A Delsarte–Yudin test of the 2-element subsets of 10 objects with all antipodes as a ground state of exp(−4r²) on S⁸

N = 90 classical particles lie on the unit sphere in ℝ⁹, and r is the chord between two. The energy E sums exp(−4r²) over all 4005 pairs, and E₀ is its minimum. The candidate is the vectors in ℝ¹⁰ with 2 entries 8 and 8 entries −2, normalized, in the hyperplane of zero sum, together with their negatives.

Bounds are rounded outwards (lower ones down, upper ones up). Unlike other decimals, differences from a bound (also as percentages) use its printed value, and shares of the slack are rounded so that they add up.

Each has squared length 160. Moving j of the positive entries, in C(2, j) C(8, j) ways, lowers the dot product by 100j, so the inner product of the unit vectors is 1 − (5/8)j. The negatives repeat each count with the opposite sign.

With t = x·y = 1 − r²/2, a pair has f(t) = exp(8t − 8). The zonal polynomials of S⁸ are P₁ = t, P₂ = (9t² − 1)/8, P₃ = (11t³ − 3t)/8, P₄ = (143t⁴ − 66t² + 3)/80, P₅ = (39t⁵ − 26t³ + 3t)/16, … Decimals are calculated from unrounded values, and then rounded.
t | partners n | f | P₂ | P₃ | P₄ | P₅
−1 | 1 | 1.12535×10⁻⁷ | 1 | −1 | 1 | −1
−3/8 | 16 | 1.67017×10⁻⁵ | 17/512 | 279/4096 | −2829/65536 | −1413/524288
−1/4 | 28 | 4.53999×10⁻⁵ | −7/128 | 37/512 | −29/4096 | −391/16384
1/4 | 28 | 0.00247875 | −7/128 | −37/512 | −29/4096 | 391/16384
3/8 | 16 | 0.00673795 | 17/512 | −279/4096 | −2829/65536 | 1413/524288
So E/N = ½ Σ n f = 0.0893754. The candidate's structure factors S_k = 1 + Σ n P_k are S₁ = 0, S₂ = 0, S₃ = 0, S₄ = 455/2048, S₅ = 0, so it's a 3-design. Any configuration's S_k are sums of squares, and for h = Σ c_k P_k,
2E/N = 90c₀ − h(1) + Σ n (f − h) + Σ_(k≥1) c_k S_k.
A bound needs h ≤ f and c₁, c₂, … ≥ 0.

In an ideal 4-design, the 89 partners would have Σt = −1, Σt² = 9, Σt³ = −1, Σt⁴ = 19/11. Radau quadrature puts them at −1 and the roots of 11t² − 1, that is at −1, −0.3015, 0.3015, with weights 1, 44, 44. Let h touch f nearby. The divided differences of f at −1, −2/7, −2/7, 2/7, 2/7 are
order 0: 1.12535×10⁻⁷, 3.41170×10⁻⁵, 3.41170×10⁻⁵, 0.00329851, 0.00329851
order 1: 4.76063×10⁻⁵, 0.000272936, 0.00571268, 0.026388
order 2: 0.000315462, 0.00951955, 0.0361819
order 3: 0.00715874, 0.0466591
order 4: 0.0307225
Newton's products expand as
t + 1 = 1 + P₁
(t + 1)(t + 2/7) = 25/63 + (9/7) P₁ + (8/9) P₂
(t + 1)(t + 2/7)² = 113/441 + (499/539) P₁ + (88/63) P₂ + (8/11) P₃
(t + 1)(t + 2/7)²(t − 2/7) = 1007/33957 + (927/3773) P₁ + (3392/5733) P₂ + (72/77) P₃ + (80/143) P₄
So h = 0.00291831 + 0.014629 P₁ + 0.0284573 P₂ + 0.0339339 P₃ + 0.0171874 P₄. The slack f − h = (t + 1)(t + 2/7)²(t − 2/7)² f⁽⁵⁾(ξ)/120 is nonnegative, like every derivative of f. Hence E₀/N ≥ (90c₀ − h(1))/2 ≈ (90 × 0.00291831 − 0.097126)/2, and
0.08276 ≤ E₀/N ≤ 0.08938.

These bounds differ by 0.00662, which is 7.4% of the upper bound. Of the slack, 8.4% comes from t = −3/8, 2.1% from t = −1/4, 7.1% from t = 1/4, 53.5% from t = 3/8 and 28.9% from S₄. The candidate is not a ground state: numerical descent reaches a verified E/N ≤ 0.08669, which is below the candidate's E/N by 0.00269, or 41% of the gap. So 0.08276 ≤ E₀/N ≤ 0.08669.

Lower degrees give 0.013 (degree 1, contacts at −0.011), 0.028 (degree 2, contacts at −1, 0.091) and 0.072 (degree 3, contacts at −0.37, 0.27).